A one-dimensional cluster A₂B₂ with contact forces

The real line holds two bosons A of mass 4 and two bosons B of mass 1. H = Σpᵢ²/2mᵢ + Σgᵢⱼδ(xᵢ − xⱼ) over six pairs (ħ = 1), where g(AA) = −1, g(AB) = −4 and g(BB) = −2. Is A₂B₂ stable, and where is the bottom E of its spectrum?

Decimal bounds, including those on the margin of stability, are rounded outwards (lower ones down, upper ones up). Percentages come from the printed bounds.

A pair of reduced mass μ has the cusp exp(−κ|x|), with κ = −μg: κ(AA) = 1 × 2 = 2, κ(AB) = 4 × 4/5 = 16/5 and κ(BB) = 2 × 1/2 = 1. So A₂ is bound at −½ × 2 × 1 = −1, AB is bound at −½ × 16/5 × 4 = −32/5 and B₂ is bound at −½ × 1 × 2 = −1.

Hall–Post: the internal kinetic energy is the sum of the pairs' relative ones with weights (mᵢ + mⱼ)/10, and each weight divides that pair's energy. That gives E ≥ −1/(4/5) − 4 × (32/5)/(1/2) − 1/(1/5) = −1149/20 = −57.4500.

Barta: E is at least the least Hψ/ψ of any positive ψ. The product ψ of the six cusps cancels every δ, and decays in each gap at the rate a = Σκ of the pairs spanning it. With vᵢ = −∂ᵢ ln ψ/mᵢ, the four orderings up to reflection have
ordering | a | v | Hψ/ψ = −Σ½mv² | probability
AABB | 42/5, 64/5, 37/5 | −21/10, −11/10, 27/5, 37/5 | −441/50 − 121/50 − 729/50 − 1369/50 = −266/5 | 0.2678
ABAB | 42/5, 47/5, 37/5 | −21/10, −1, 1/2, 37/5 | −441/50 − 1/2 − 1/2 − 1369/50 = −186/5 | 0.3646
ABBA | 42/5, 47/5, 42/5 | −21/10, −1, 1, 21/10 | −441/50 − 1/2 − 1/2 − 441/50 = −466/25 | 0.1606
BAAB | 37/5, 47/5, 37/5 | −37/5, −1/2, 1/2, 37/5 | −1369/50 − 1/2 − 1/2 − 1369/50 = −1394/25 | 0.2070
The least value, in BAAB, proves E ≥ −1394/25 = −55.7600. The probabilities go as 1/Πa, halved for ABBA and BAAB with no separate mirror image, and averaging with their unrounded values gives E ≤ −42.3446.

The v need not be a gradient. Squaring ∂ᵢ + mᵢvᵢ proves E ≥ −max Σ½mv² whenever the separation speeds of two neighbours, before and after their exchange, add up to at least −2g: 2 for AA, 8 for AB and 4 for BB. The optimum rounds to this, with v reversed and negated in mirror images.
ordering | v | Σ½mv²
AABB | −1.96, −0.96, 4.82, 6.82 | 44.3988
ABAB | −2.83, −0.92, 1.3, 7.01 | 44.39105
ABBA | −3.29, −1, 1, 3.29 | 44.2964
BAAB | −6.59, −0.5, 0.5, 6.59 | 44.4281
In AABB, for instance, AA has 2 × 1 = 2, AB has 5.78 + 2.22 = 8 with ABAB and BB has 2 × 2 = 4. Hence E ≥ −44.4281.

For an upper bound, let the rate in a gap depend freely on the two groups that it separates: a = 9.8 for A–AB₂, 6.9 for B–A₂B, 12.1 for A₂–B₂ and 10.7 for AB–AB.
ordering | probability | v | Σ½mv² | contacts Σga
AABB | 0.3001 | −2.45, −0.575, 5.2, 6.9 | 49.99 | −9.8 − 48.4 − 13.8 = −72
ABAB | 0.3394 | −2.45, −0.9, 0.95, 6.9 | 38.02 | −39.2 − 42.8 − 27.6 = −109.6
ABBA | 0.1195 | −2.45, −0.9, 0.9, 2.45 | 24.82 | −39.2 − 21.4 − 39.2 = −99.8
BAAB | 0.2410 | −6.9, −0.95, 0.95, 6.9 | 51.22 | −27.6 − 10.7 − 27.6 = −65.9
The unrounded entries give E ≤ −43.3952, and sums of 3, 8 and 24 such functions, with identical particles told apart and then symmetrized, give −43.4797, −43.7036 and −43.7380 (1.1 s).

Against E ≤ −43.7380, relative gaps are 31% for Hall–Post, 27% for Barta and 1.5% for the unrounded v, whose bound is −44.3957 (8 ms). Uncertified, the optimum's multipliers (and the trial state) give probability 0.315 (0.337) to ABAB, 0.331 (0.311) to AABB and 0.270 (0.248) to BAAB, the trial state's three likeliest orderings, while ⟨δ⟩ is 4.91 (5.32) for AA, 4.81 (4.71) for AB and 3.44 (3.38) for BB.

The same bound on the fragments gives thresholds of at least −18.8151 for B + A₂B, at least −16.9197 for A + AB₂, −64/5 for AB + AB and −2 for A₂ + B₂. So A₂B₂ is stable, by at least 24.9229, or about 57% of |E|.